Effective mass along ∇x from the ground state's density, in a square lattice with plane group p4

In the infinite continuum, H = −∇² + (∇²√ρ)/√ρ has ground state √ρ, where

ρ = 1 − 0.15 C₁ + 0.06 C₂ + 0.4 C₃
C₁ = cos x + cos y
C₂ = cos(2x + y) + cos(x − 2y)
C₃ = cos 2x cos 2y

For small k along ∇x the lowest band is φ|k|². Bound φ = m/m*, which is also a mean-field condensate's superfluid fraction at this density.

Bounds are rounded outwards (lower ones down, upper ones up). Percentages come from the printed numbers.

For periodic u, the state √ρ exp(iκ(x + u)) has energy κ²J, where J = ⟨ρ|∇(x + u)|²⟩ is a mean over the cell. The best u is exact to order κ², so φ = min J. Subdividing the cell proves 0.38 ≤ ρ ≤ 1.59, so φ ≥ 0.38. By Cauchy–Schwarz, any conserved current also gives a lower bound. A uniform one gives φ ≥ 1/⟨1/ρ⟩ ≥ 0.91, and straight streamlines (Leggett) the mean of each line's harmonic mean, φ ≥ 0.93. At fixed x, ρ averages to 1 − 0.15 cos x, so the best u(x) gives the harmonic mean of that, φ ≤ 0.989.

Any u has a residual r = ∇·ρ∇(x + u), and correcting it would lower J by exactly ⟨r (−∇·ρ∇)⁻¹ r⟩. Replacing ρ there by its extremes puts the minimum between J − R/0.38 and J − R/1.59, where R = ⟨r (−∇²)⁻¹ r⟩. These 29 waves are needed, with −∇²f = tf:

wave | t | mean square
f₁ = sin x | 1 | 1/2
f₂ = sin(2x + y) | 5 | 1/2
f₃ = sin(x − 2y) | 5 | 1/2
f₄ = sin(2x + 2y) | 8 | 1/2
f₅ = sin(2x − 2y) | 8 | 1/2
f₆ = sin y | 1 | 1/2
f₇ = sin(x + y) | 2 | 1/2
f₈ = sin(x − y) | 2 | 1/2
f₉ = sin 2x | 4 | 1/2
f₁₀ = sin(2x − y) | 5 | 1/2
f₁₁ = sin(x + 2y) | 5 | 1/2
f₁₂ = sin 3x | 9 | 1/2
f₁₃ = sin 3y | 9 | 1/2
f₁₄ = sin(3x + y) | 10 | 1/2
f₁₅ = sin(3x − y) | 10 | 1/2
f₁₆ = sin(x + 3y) | 10 | 1/2
f₁₇ = sin(3x + 2y) | 13 | 1/2
f₁₈ = sin(3x − 2y) | 13 | 1/2
f₁₉ = sin(2x + 3y) | 13 | 1/2
f₂₀ = sin(2x − 3y) | 13 | 1/2
f₂₁ = sin 4x | 16 | 1/2
f₂₂ = sin 4y | 16 | 1/2
f₂₃ = sin(4x − y) | 17 | 1/2
f₂₄ = sin(x + 4y) | 17 | 1/2
f₂₅ = sin(4x + 2y) | 20 | 1/2
f₂₆ = sin(4x + 3y) | 25 | 1/2
f₂₇ = sin(3x − 4y) | 25 | 1/2
f₂₈ = sin(4x + 4y) | 32 | 1/2
f₂₉ = sin(4x − 4y) | 32 | 1/2

∇x·∇C₁ = −f₁, ∇x·∇C₂ = −2 f₂ − f₃ and ∇x·∇C₃ = −f₄ − f₅. So u = 0 has r = 0.15 f₁ − 0.12 f₂ − 0.06 f₃ − 0.4 f₄ − 0.4 f₅ and R = 0.15²×(1/2)/1 + 0.12²×(1/2)/5 + 0.06²×(1/2)/5 + 0.4²×(1/2)/8 + 0.4²×(1/2)/8 ≈ 0.03305, giving 0.913 ≤ φ ≤ 0.980, which gains nothing from below. Next vary u in f₁, f₂, f₄ and f₅.

−∇·(C₁∇f₁) = (1/2) f₇ + (1/2) f₈ + f₉
−∇·(C₂∇f₁) = f₅ + (1/2) f₇ + (3/2) f₁₄
−∇·(C₃∇f₁) = (1/4) f₃ + (1/4) f₁₁ + (3/4) f₁₇ + (3/4) f₁₈
−∇·(C₁∇f₂) = 3 f₄ + (3/2) f₇ + 2 f₉ + (7/2) f₁₄
−∇·(C₂∇f₂) = (5/2) f₁₅ + (5/2) f₁₆ + 5 f₂₅
−∇·(C₃∇f₂) = (1/4) f₆ + (3/4) f₁₃ + (7/4) f₂₃ + (11/4) f₂₆
−∇·(C₁∇f₄) = 3 f₂ + 3 f₁₁ + 5 f₁₇ + 5 f₁₉
−∇·(C₂∇f₄) = f₆ + 3 f₁₂ + 5 f₂₄ + 7 f₂₆
−∇·(C₃∇f₄) = 2 f₂₁ + 2 f₂₂ + 4 f₂₈
−∇·(C₁∇f₅) = 3 f₃ + 3 f₁₀ + 5 f₁₈ + 5 f₂₀
−∇·(C₂∇f₅) = f₁ − 3 f₁₃ + 5 f₂₃ + 7 f₂₇
−∇·(C₃∇f₅) = 2 f₂₁ − 2 f₂₂ + 4 f₂₉

With coefficients c₁, c₂, c₄ and c₅, J = 1 − 0.15 c₁ + 0.12 c₂ + 0.4 c₄ + 0.4 c₅ + 0.5 c₁² + 0.06 c₁c₅ + 2.5 c₂² − 0.45 c₂c₄ + 4 c₄² + 4 c₅². Near its minimum, u = 0.15 f₁ − 0.03 f₂ − 0.05 f₄ − 0.05 f₅ has J ≈ 0.96628 and
r = 0.003 f₁ + 0.0075 f₂ − 0.0975 f₃ − 0.0135 f₄ − 0.009 f₅ + 0.006 f₆ + 0.01125 f₈ + 0.0135 f₉ − 0.0225 f₁₀ − 0.0375 f₁₁ + 0.009 f₁₂ − 0.02925 f₁₄ + 0.0045 f₁₅ + 0.0045 f₁₆ − 0.0825 f₁₇ − 0.0825 f₁₈ − 0.0375 f₁₉ − 0.0375 f₂₀ + 0.08 f₂₁ + 0.036 f₂₃ + 0.015 f₂₄ + 0.009 f₂₅ + 0.054 f₂₆ + 0.021 f₂₇ + 0.08 f₂₈ + 0.08 f₂₉.
Then R ≈ 0.00244 (its largest parts being 39% from f₃, 11% from f₁₇ and 11% from f₁₈), so 0.9598 ≤ φ ≤ 0.9648. The best u has the symmetry of ∇x·∇ρ, and all such waves up to a cutoff give:

symmetrized waves in u | J ≤ | φ ≥ | φ ≤ | width/(1 − φ) | time
12 with t ≤ 8 | 0.9651 | 0.9614 | 0.9642 | 7.6% | 1 ms
28 with t ≤ 17 | 0.96389 | 0.96282 | 0.96364 | 2.2% | 1 ms
64 with t ≤ 40 | 0.963429 | 0.963331 | 0.963406 | 0.20% | 1 ms
142 with t ≤ 89 | 0.96338294 | 0.96338162 | 0.96338262 | 0.0027% | 3 ms

So 1.0380091 ≤ m*/m ≤ 1.0380103. Second order in ρ − 1 gives 1 − 0.03305, which is provably too high, by about 9.7% of 1 − φ.

Changing the modulation gives:

ρ | second order | certified φ
1 − 0.075 C₁ + 0.03 C₂ + 0.2 C₃ | 0.9917 | [0.9914, 0.9915]
1 + 0.075 C₁ − 0.03 C₂ − 0.2 C₃ | 0.9917 | [0.9918, 0.9919]
1 + 0.06 C₂ + 0.4 C₃ | 0.9782 | [0.9776, 0.9777]
1 − 0.15 C₁ + 0.4 C₃ | 0.9688 | [0.9670, 0.9671]
1 − 0.15 C₁ + 0.06 C₂ | 0.9870 | [0.9868, 0.9869]